Testing whether energies add for a Coulomb-plus-linear potential in five dimensions

(a) A particle in five dimensions has H = −∇² + V with V = 4r − 4/r (ħ²/2m = 1). E₀ is its lowest energy. The ground state has no node, so work among radial states. Here ∇²ψ = ψ″ + 4ψ′/r, with weight r⁴. Let e₁ and e₂ be the corresponding energies with V replaced by V₁ = 4r and by V₂ = −4/r. Prove or refute the claim E₀ ≥ e₁ + e₂.
(b) As in (a), with V = 4r − 16/r and V₂ = −16/r.

Bounds are rounded outwards (lower ones down, upper ones up). Percentages and bounds on e₁ + e₂ come from the rounded numbers as printed.

(a) Adding the two Hamiltonians counts the kinetic energy twice, so the claim is not automatic. For real W(r), integrating ‖ψ′ + Wψ‖² by parts gives H = A†A + U, with A = d/dr + W and U = V + div W − W², where div W = W′ + 4W/r (it is enough to treat ψ that vanish near r = 0). As A†A ≥ 0, H ≥ inf U, and a number lies under U if the difference can be written with no negative term.

For V₁. With W = a, U = 4r − a² + 4a/r, and inf U is largest near a = 1.59. For W = 3/2,
  div W = 6/r and W² = 9/4
  U = 4r − 9/4 + 6/r
  r(U − 15/2) = 4r² − 39r/4 + 6 = 4(r − 39/32)² + 15/256 ≥ 0
so e₁ ≥ 15/2 = 7.5.

For V₂. With W = a, U = −a² + (4a − 4)/r, and inf U is largest near a = 1.00. For W = 1,
  div W = 4/r and W² = 1
  U = −1
so e₂ ≥ −1.

For V. Take ψ = φ = r e^(−3r), so that ψ′/φ = 1/r − 3. Averaging over the normalized φ², ⟨rⁿ⁺¹⟩/⟨rⁿ⟩ = (n + 7)/6, so ⟨1/r²⟩ = 6/5, ⟨1/r⟩ = 1 and ⟨r⟩ = 7/6. Then
  kinetic = ⟨9 − 6/r + 1/r²⟩ = 9 − 6 + 6/5 = 21/5
  potential = ⟨4r − 4/r⟩ = 14/3 − 4 = 2/3
and E₀ ≤ 21/5 + 2/3 = 73/15 < 4.87.

So E₀ ≤ 4.87 < 6.50 ≤ e₁ + e₂, and the claim is false. Numerically (uncertified) e₁ ≈ 8.470, e₂ ≈ −1.000 and E₀ ≈ 4.812, so the sum is off by 61% of the kinetic energy (4.35).

(b) For V₁. With W = a, U = 4r − a² + 4a/r, and inf U is largest near a = 1.59. For W = 2,
  div W = 8/r and W² = 4
  U = 4r − 4 + 8/r
  r(U − 36/5) = 4r² − 56r/5 + 8 = 4(r − 7/5)² + 4/25 ≥ 0
so e₁ ≥ 36/5 = 7.2.

For V₂. With W = a, U = −a² + (4a − 16)/r, and inf U is largest near a = 4.00. For W = 4,
  div W = 16/r and W² = 16
  U = −16
so e₂ ≥ −16.

For V. The state ψ = e^(−ar) has ⟨rⁿ⁺¹⟩/⟨rⁿ⟩ = (n + 5)/(2a), and kinetic energy a². So ⟨H⟩ = a² + 10/a − 8a, which has a minimum near a = 4.27, and a = 4 gives E₀ ≤ 16 + 5/2 − 32 = −27/2 = −13.5.

So E₀ ≤ −13.50 < −8.80 ≤ e₁ + e₂, and the claim is false. Numerically (uncertified) e₁ ≈ 8.470, e₂ ≈ −16.000 and E₀ ≈ −13.599, so the sum is off by 33% of the kinetic energy (18.2).